Hydrogen in a spherical cavity with a harmonic potential: local-energy bounds

In atomic units, H = −½∇² − 1/r + 0.00125r² acts in the 3D continuum region r < 5, with ψ = 0 at r = 5. Bound E, the lowest level with ℓ = 1, from both sides. Levels are counted within that sector.

Bounds, including intermediate ones, are rounded outwards (lower ones down, upper ones up). Gaps and shortfalls come from the printed numbers.

The term 0.00125r² is at least 0. Removing the wall at r = 5 lowers every level, to the Coulomb level n = 1 + 1 = 2, so E ≥ −1²/(2·2²) = −0.1250. A share 0.56 of the kinetic energy holds −1/r above its level n = 2, −0.125/0.56. The other 0.44 sees the empty cavity, whose lowest level exceeds 0.4038, so E ≥ 0.44·0.4038 − 0.125/0.56 ≥ −0.04555. The tangent 1/r ≤ (27/32)/r² + 8/27 turns the empty cavity's Bessel order 3/2 into 3/4. That function's first positive zero exceeds 3.491, so E ≥ 3.491²/50 − 8/27 ≥ −0.05256.

Put r = 5x and write the radial function as r f(x). On 0 < x < 1,
  Hf = [−16x f″ − 64f′ − (160 − 25x³)f]/(800x).
The boundary condition is f(1) = 0. If f > 0 inside, E lies between the extremes of the local energy e = Hf/f (Barta). For e to stay finite, f needs f′(0) = −(5/2)f(0) (the cusp) and f″(1) = −4f′(1).

For f = a₀ + a₁x + a₂x² + a₃x³ that means 5a₀ + 2a₁ = 0, a₀ + a₁ + a₂ + a₃ = 0 and 2a₁ + 5a₂ + 9a₃ = 0, so f = 8 − 20x + 17x² − 5x³ = (1 − x)(8 − 12x + 5x²). Then e = (96 − 160x + 40x² − 60x³ + 25x⁴)/(1280 − 1920x + 800x²), which is least at x = 1 and greatest at x = 0, so −0.36875 ≤ E ≤ 0.075.

Degree 4 allows:
  f = (1 − x)(6 − 9x + 5x² − x³) = 6 − 15x + 14x² − 6x³ + x⁴,
  f′ = −15 + 28x − 18x² + 4x³,
  f″ = 28 − 36x + 12x²,
  800x·Hf = 160x − 512x² + 662x³ − 535x⁴ + 350x⁵ − 150x⁶ + 25x⁷,
  e = (160 − 352x + 310x² − 225x³ + 125x⁴ − 25x⁵)/(4800 − 7200x + 4000x² − 800x³).
Expand both polynomials in x^j(1 − x)^(5 − j):
j | numerator | denominator | ratio
0 | 160 | 4800 | 0.0333
1 | 448 | 16800 | 0.0267
2 | 502 | 23200 | 0.0216
3 | 193 | 16000 | 0.0121
4 | −3 | 5600 | −0.0005
5 | −7 | 800 | −0.0088
The denominators are positive, so f has no other zero and e is a weighted mean of the ratios. Rows 5 and 0, rounded outwards, prove −0.0088 ≤ E ≤ 0.0334.

Degree 5 does better:
  f = (1 − x)(80 − 120x + 73x² − 22x³ + 3x⁴) = 80 − 200x + 193x² − 95x³ + 25x⁴ − 3x⁵,
  f′ = −200 + 386x − 285x² + 100x³ − 15x⁴,
  f″ = 386 − 570x + 300x² − 60x³,
  800x·Hf = 1120x − 3520x² + 6000x³ − 7080x⁴ + 5305x⁵ − 2375x⁶ + 625x⁷ − 75x⁸,
  e = (224 − 480x + 720x² − 696x³ + 365x⁴ − 110x⁵ + 15x⁶)/(12800 − 19200x + 11680x² − 3520x³ + 480x⁴).
Expand both polynomials in x^j(1 − x)^(6 − j):
j | numerator | denominator | ratio
0 | 224 | 12800 | 0.01750
1 | 864 | 57600 | 0.01500
2 | 1680 | 107680 | 0.01560
3 | 1864 | 107200 | 0.01739
4 | 1157 | 60000 | 0.01928
5 | 356 | 17920 | 0.01987
6 | 38 | 2240 | 0.01696
Rows 1 and 5 prove 0.01500 ≤ E ≤ 0.01987. Subdivision sharpens that to 0.01606 ≤ E ≤ 0.01871, with e least near x = 0.27.

The next level in the sector is Δ ≈ 0.701 higher. Polynomials fitted to flatten e about a numerical solution's energy, checked exactly, give:
degree | lower | upper | gap/Δ | seconds
5 | 0.0164 | 0.0184 | 0.0029 | 0.006
7 | 0.017173 | 0.017241 | 9.7e-5 | 0.01
9 | 0.017207527 | 0.017207620 | 1.3e-7 | 0.01

At E ≈ 0.01721 the eigenfunction's series begins 1 − 2.5x + 2.41x² − 1.22x³ + 0.418x⁴ − 0.176x⁵, and f/80 begins 1 − 2.5x + 2.41x² − 1.19x³ + 0.313x⁴ − 0.0375x⁵. The printed f of degree 5 has ⟨r⟩ ≈ 2.641, against 2.639 for the eigenfunction (both uncertified). Its bounds are 0.0038 Δ apart, while its mean energy is only 1.4e-6 Δ above E (from unrounded values). The comparison bounds fall short of the best upper bound by 0.20 Δ (free atom), 0.090 Δ (shared kinetic energy) and 0.10 Δ (inverse-square tangent).

Local-energy bounds on the same level with ∂ψ/∂r = −σψ at r = 5:
σ | lower | upper
0 | −0.17075 | −0.17074
0.2 | −0.12575 | −0.12574
2 | −0.02078 | −0.02077
∞ (ψ = 0) | 0.01720 | 0.01721
The level crosses zero between σ = 2 and ∞.